Temple's inequality by Wick ordering in three dimensions

A particle in three dimensions has H = −∇² + V with V = y⁴/2 + 2z⁴ + y²z/2 + x² + xz/2 + y² + z² (ħ²/2m = 1). E₀ is its lowest energy. Enclose E₀ from the mean and variance of H in a Gaussian.

Bounds are rounded outwards (lower ones down, upper ones up), and energy variances are rounded up. Gaps and percentages come from the rounded numbers as printed.

The ground state is unchanged by every reversal of coordinates that keeps V; let E₁ be the next such level. With V₀ = 49x²/64 + 81y²/64 + 9z²/4,
  V − V₀ = (1/2)(y² − z²/4 + z/2 − 17/64)² + (63/32)(z² + 2z/63 − 155/336)² + y²z²/4 + (15/64)(x + 16z/15)² + (67/630)(z + 60/67)² − 4627/8576
V₀'s first such excited state is the one that grows as x times its Gaussian, at 7/8 + 9/8 + 3/2 + 7/4 = 21/4, so E₁ ≥ 21/4 − 4627/8576 > 47/10 = ρ. If E₁ ≥ ρ, then (H − E₀)(H − ρ) ≥ 0, so a state of mean energy η < ρ and variance σ² gives Temple's bounds η − σ²/(ρ − η) ≤ E₀ ≤ η.

If a Gaussian φ² gives x the variance α, the Wick powers :x²: = x² − α, :x³: = x³ − 3αx and :x⁴: = x⁴ − 6αx² + 3α² are orthogonal, with ⟨(:xⁿ:)²⟩ = n!αⁿ. Mixed powers are their products. In them, the constant term of Hφ/φ is η and the rest gives σ².

Take φ = e^(−x²/2 − y² − z²), with variances (1/2, 1/4, 1/4). Then
  Hφ/φ = y⁴/2 + 2z⁴ + y²z/2 + xz/2 − 3y² − 3z² + 5
    = (1/2):y⁴: + 2:z⁴: + (1/2):y²z: + (1/2):xz: − (9/4):y²: + (1/8):z: + 127/32
  σ² = (1/2)²(3/32) + 2²(3/32) + (1/2)²(1/32) + (1/2)²(1/8) + (9/4)²(1/8) + (1/8)²(1/4) ≤ 1.08
with 59% of that from :y²:. So η = 127/32 and E₀ ≥ 127/32 − 1.08/(47/10 − 127/32) = 5183/2080 > 2.491.

Take φ = e^(−x²/2 − 3y²/4 − z²), with variances (1/2, 1/3, 1/4). Then
  Hφ/φ = y⁴/2 + 2z⁴ + y²z/2 + xz/2 − 5y²/4 − 3z² + 9/2
    = (1/2):y⁴: + 2:z⁴: + (1/2):y²z: + (1/2):xz: − (1/4):y²: + (1/6):z: + 31/8
  σ² = (1/2)²(8/27) + 2²(3/32) + (1/2)²(1/18) + (1/2)²(1/8) + (1/4)²(2/9) + (1/6)²(1/4) ≤ 0.516
with 73% of that from :z⁴:. So η = 31/8 and E₀ ≥ 31/8 − 0.516/(47/10 − 31/8) = 7149/2200 > 3.249.

So 3.249 ≤ E₀ ≤ 3.875, a gap of 16% of the zero-point energy. Numerically (uncertified) E₀ ≈ 3.8403. On the same scale the lower bounds 2.491 and 3.249 miss it by 35% and 15%, and the upper bounds 3.969 and 3.875 by 3.4% and 0.90%.